Stability against breakup of charges (+2, −1, −1, −1) of masses (5, 5, 1.5, 1) in a plane

Four point charges move in a continuous plane, with H = Σ pᵢ²/2mᵢ + Σᵢ<ⱼ qᵢqⱼ/rᵢⱼ and ħ = 1. Particles 1 to 4 have charges +2, −1, −1, −1 and masses 5, 5, 1.5, 1. E is the bottom of the spectrum, at zero total momentum. Labels such as 12 name groups of particles. Is there a bound state, and by how much?

All bounds are rounded outwards (lower ones down, upper ones up). Percentages come from the printed numbers and, except the first trial function's, are rounded down.

By the HVZ theorem the continuum starts at the lowest breakup into two fragments. A trial energy proves binding only against lower bounds on those. A fragment with no attraction counts as 0, and a pair with attraction −g/r and ν = 1/mᵢ + 1/mⱼ has −2g²/ν. Triples are bounded below by a verified local energy (Barta) or by their pairs. Upper bounds come from Gaussians or from their own breakups. Rounded outwards:
12: g = 2, ν = 0.4, energy −20
13: g = 2, ν = 13/15, energy [−9.2308, −9.2307]
14: g = 2, ν = 1.2, energy [−6.6667, −6.6666]
123: [−23.2895, −23.1850], at least 15% below its pair 12
124: [−22.1460, −22.0671], at least 10% below its pair 12
134: [−11.9957, −11.9394], at least 29% below its pair 13

The breakups are:
fragments | their charges | energy
123 + 4 | 0, −1 | [−23.2895, −23.1850]
124 + 3 | 0, −1 | [−22.1460, −22.0671]
12 + 34 | +1, −2 | −20
134 + 2 | 0, −1 | [−11.9957, −11.9394]
13 + 24 | +1, −2 | [−9.2308, −9.2307]
14 + 23 | +1, −2 | [−6.6667, −6.6666]
234 + 1 | −3, +2 | 0
The lowest is 123 + 4.

A first trial function is exp(−Σ aᵢⱼrᵢⱼ²), with a₁₂ = 39, a₁₃ = 2.5, a₁₄ = 0.029 and the rest zero. Its kinetic energy is Σaν ≈ (39 × 0.4 + 2.5 × 13/15 + 0.029 × 1.2) ≈ 17.80. Each ⟨1/r⟩ is √(2π/Ω), where Ω is the pair's resistance in a network of conductances aᵢⱼ: Ω₁₂ = 0.02564, Ω₁₃ = 0.4000, Ω₁₄ = 34.48, Ω₂₃ = 0.4256, Ω₂₄ = 34.51, Ω₃₄ = 34.88. The potential energy is −2 × 15.65 − 2 × 3.963 − 2 × 0.4269 + 3.842 + 0.4267 + 0.4244 ≈ −35.39. The total, about −17.59, is 24% short of −23.2895.

Sums of such Gaussians, with every aᵢⱼ locally optimized as a random search adds terms, under a growing cap on their widths, give in ball arithmetic the upper bounds U. Margins are relative, and rounded down.
Gaussians | U | margin below −23.2895 | below −23.1850 (no proof) | seconds
1 | −17.72 | −24.0% | −23.6% | 0.07
3 | −21.71 | −6.79% | −6.37% | 0.2
8 | −22.95 | −1.46% | −1.02% | 0.6
20 | −23.1629 | −0.544% | −0.0954% | 1.4
60 | −23.2078 | −0.351% | 0.0983% | 3.2
200 | −23.2221 | −0.290% | 0.160% | 12

The best U is 0.037 below the fragments' own upper bound, but two upper bounds prove nothing. Binding stays unproved until 123 + 4 can be shown to lie above −23.2221. A separate splitting of H into triples gives E ≥ −23.680, so the binding energy is at most 0.495.

In the last trial state (⟨1/r⟩ is rounded so as to raise the energy, and ⟨r⟩ is uncertified):
pairs | qᵢqⱼ | ⟨1/r⟩ | ⟨r⟩ | ⟨r⟩ of the pair alone
12 | −2 | 19.457 | 0.104 | 0.100
13 | −2 | 5.9873 | 0.363 | 0.217
14 | −2 | 1.2655 | 2.31 | 0.300
23 | +1 | 4.8954 | 0.378 | –
24 | +1 | 1.1771 | 2.31 | –
34 | +1 | 0.90337 | 2.39 | –